The spin of three strongly repelling electrons on a sawtooth ring of 6 triangles

The 12 sites have one orbital each, and the 18 bonds are 1–2–3–4–5–6, 1–6, 1–7, 1–8, 2–7, 2–9, 3–9, 3–10, 4–10, 4–11, 5–11, 5–12, 6–8 and 6–12. The Hamiltonian is H = −t Σ hᵢⱼ + U Σ nᵢ↑nᵢ↓, where hᵢⱼ = Σσ (c†ᵢσ cⱼσ + h.c.) hops along a bond. Here t = −1, so energies are in units of |t|.

This finite Hubbard model holds three electrons, and E(S) is its lowest energy with total spin S. Which spin does the ground state have at large U, and from which U on can that be proved?

Each U that suffices for the proof is rounded up, and any U up to which a trial state wins is rounded down. Ratios come from the printed numbers.

The one-electron levels are −2, −1.61803 (twice), −1.30278 (twice), −1.23607, 0, 0.61803 (twice), 2.30278 (twice) and 3.23607. The fully polarized state fills the lowest three, for an energy of −5.2361 at any U. Let T be the hopping, P project on states with no doubly occupied site, and Q = 1 − P. At U = ∞ only PTP is left.

S | multiplets in P | in Q | lowest of T | lowest of PTP
1/2 | 440 | 132 | −5.6180 | −5.0318
3/2 | 220 | 0 | −5.2361 | −5.2361

The quartet wins at U = ∞, and since that state feels no repulsion, its energy E* ≈ −5.2361 is an upper bound at every U. For another spin, let γ be the height of PTP above E*, and κ the depth of T below E*, so that Q(H − E*)Q ≥ U − κ. With B = QTP, the Schur complement shows that this spin lies above E* once U > κ + ‖B(PTP − E*)⁻¹B†‖, and more crudely once U > κ + ‖B‖²/γ. For S = 1/2 the crude value is about 0.3819 + 14.21/0.2043. Keeping all of QHQ gives the exact U at which the spin passes E*. Each value is rounded up and verified (0.2 s in all), and covers every larger U.

S | κ | γ | ‖B‖² | U that suffices: crude | with the resolvent | with all of QHQ
1/2 | 0.3819 | 0.2043 | 14.21 | 70.0 | 6.38 | 2.59

So the ground state is a quartet for every U ≥ 2.59. The crude test asks for 27 times that, and the resolvent for 2.5 times. A trial state with S = 1/2 beats E* at U = 2.58 and below. Uncertified values of E(S) − E*, for the spins that depend on U, are:

U | S = 1/2
0.5 | −0.257
1 | −0.163
2 | −0.043
5 | 0.091
10 | 0.147

Other electron numbers N < 12 go the same way, where no spin has over 2600 multiplets.

N | E* | other S | κ | γ | ‖B‖² | U with the resolvent | with all of QHQ
2 | −3.6681 (S = 0) | 1 | −0.0501 | 0.0501 | 0.00 | 0 | 0
4 | −6.5388 (S = 2) | 0 | 0.6973 | 0.1640 | 25.79 | 7.52 | 3.49
4 | the same | 1 | 0.6973 | 0.1604 | 15.21 | 7.36 | 3.34